Zero-range trimers of two identical ¹⁶⁸Er bosons and one ⁵²Cr atom

Two identical ¹⁶⁸Er bosons and one ⁵²Cr atom are at rest in the continuum, with orbital angular momentum L = 0. Units are such that ħ²/2m = 13/42 and 1. The ¹⁶⁸Er–⁵²Cr and ¹⁶⁸Er–¹⁶⁸Er pairs have zero-range s-wave forces, which act only while the third particle's wave number q is below Λ = 1. The scattering length is a₁ = −50, −100, −3000, ∞, 5000, 100 or 10 for the first, with a₂ = ∞. Enclose the trimers' energies E = −B.

Bounds and ranges are rounded outwards (lower ends down, upper ends up), with λ and each entry of Schur's maximum rounded up. Percentage excesses and successive ratios come from the printed bounds.

Counting levels. Below the dimer threshold, the number of levels under −B equals the number of eigenvalues above 1 of the Skorniakov–Ter-Martirosian kernel K(q, q′) on 0 < q < Λ (Birman–Schwinger). With k = ħ²/2m, a pair ij and its spectator l have kinetic energy κp² + νq², where κ = kᵢ + kⱼ and ν = kₗ + kᵢkⱼ/κ, and d(q) is the pair's inverse scattering amplitude. Passing a particle k from a pair κ to a pair κ′ contributes w/(π sin φ) times the Legendre function Q₀(z) = artanh(1/z), where sin φ = k/√(κκ′) and w counts the exchanges:
¹⁶⁸Er–⁵²Cr has κ = 55/42 and ν ≈ 0.5459, so d₁(q) = √(0.4169q² + (42/55)B) − 1/a₁;
¹⁶⁸Er–¹⁶⁸Er has κ = 13/21 and ν = 97/84, so d₂(q) = √((97/52)q² + (21/13)B) − 1/a₂;
w = 1 and sin φ ≈ 0.7636 give K₁₁ ≈ 0.4168 Q₀[((55/42)q² + (55/42)q′² + B)/(2qq′)]/√(d₁(q) d₁(q′));
w = √2 and sin φ ≈ 0.3438 give K₁₂ ≈ 1.309 Q₀[((13/21)q² + (55/42)q′² + B)/((13/21)qq′)]/√(d₁(q) d₂(q′)).
K is symmetric, and its other blocks vanish. These decimals are rounded, and everything is calculated from the unrounded κ, ν and sin φ.

Scale invariance. At B = 1/a = 0 and without the cut-off, each block multiplies q^(is − 1/2) by 2w sinh(φs)/[s sin 2φ cosh(πs/2)], with q measured in units of √κ. At s = 0 these form the matrix [1.7624, 1.5374; 1.5374, 0], whose top eigenvalue is at most λ = 2.654. It falls to 1 at s₀ ∈ [1.09907, 1.09908], so when every a is infinite there is an Efimov tower, with energy ratios tending to exp(2π/s₀) ≈ 303.9. Since Q₀ is positive and falls as B grows, Schur's test rules out levels below −B if d(q) ≥ λq√(ν/κ) for all q < Λ. Take a₁ = ∞. The worst q is Λ, so B ≤ max of κ(λΛ√(ν/κ) + 1/a)² − νΛ², that is of 3.30 and 6.98.

Sharper tests. A trace of K² or K⁴ below 1 also excludes levels. For two-sided bounds, K is interpolated at n Gauss points on each of about 6 panels (more at shallower depths). Analyticity bounds the error in the Hilbert–Schmidt norm by a δ ∝ 3⁻ⁿ, and no eigenvalue moves by more. For the lowest level:
test | B ≥ | B ≤ | its excess over the best lower bound | time
Schur's test | – | 6.98 | 16108% | <0.01 s
tr K² < 1 | – | 0.0546 | 27% | 0.08 s
tr K⁴ < 1 | – | 0.043600 | 1.2% | 0.06 s
n = 7, δ ≈ 0.077 | 0.029 | 0.062 | 44% | 0.1 s
n = 10, δ ≈ 0.0028 | 0.0424 | 0.0437 | 1.5% | 0.09 s
n = 14, δ ≈ 3.5×10⁻⁵ | 0.043056 | 0.043072 | 0.018% | 0.1 s
n = 19, δ ≈ 1.4×10⁻⁷ | 0.04306420 | 0.04306435 | 0.00035% | 0.2 s
At that level K's largest eigenvalues in size are about 1.000, −0.331, 0.188, −0.049 and 0.040; all but the 1 are slack in the traces. The leading eigenvector is 75% ¹⁶⁸Er–⁵²Cr and 25% ¹⁶⁸Er–¹⁶⁸Er. As the depth below threshold shrinks, the three highest eigenvalues rise (uncertified; the trace runs over all, unrounded):
depth | first | second | third | tr K²
4 | 0.0417 | 0.00022 | 2.4×10⁻⁶ | 0.001923
0.4 | 0.3773 | 0.0231 | 0.00209 | 0.1587
0.04 | 1.020 | 0.1964 | 0.0421 | 1.197
0.004 | 1.531 | 0.5134 | 0.1678 | 2.922
0.0004 | 1.860 | 0.8528 | 0.3597 | 4.808
4×10⁻⁶ | 2.211 | 1.408 | 0.8018 | 8.632
4×10⁻⁸ | 2.376 | 1.776 | 1.199 | 12.46

The spectrum, with n = 19 (14 for the last column) and up to five levels. Depths are measured from the threshold.
a₁ | threshold B | depths of the levels | any other is shallower than
−50 | 0 | [0.03638, 0.03639] | 5×10⁻¹⁰
−100 | 0 | [0.03965, 0.03966]; [6.449×10⁻⁶, 6.450×10⁻⁶] | 5×10⁻¹⁰
−3000 | 0 | [0.04294, 0.04295]; [0.0001298, 0.0001299]; [1.374×10⁻⁷, 1.375×10⁻⁷] | 5×10⁻¹⁰
∞ | 0 | [0.043064, 0.043065]; [0.00013678, 0.00013680]; [4.5002×10⁻⁷, 4.5004×10⁻⁷]; [1.4806×10⁻⁹, 1.4808×10⁻⁹] | 5×10⁻¹⁰
5000 | 5.238×10⁻⁸ | [0.04313, 0.04314]; [0.0001409, 0.0001410]; [6.734×10⁻⁷, 6.735×10⁻⁷]; [3.813×10⁻⁹, 3.814×10⁻⁹] | 5×10⁻¹⁰
100 | 0.0001310 | [0.04649, 0.04650]; [0.0003020, 0.0003021] | 1×10⁻⁸
10 | 0.01310 | [0.07253, 0.07254]; [6.500×10⁻⁵, 6.501×10⁻⁵] | 1×10⁻⁶
At a = ∞ successive ratios lie in [314.7, 314.9], [303.9, 304.0] and [303.9, 304.0], against the limit of about 303.9.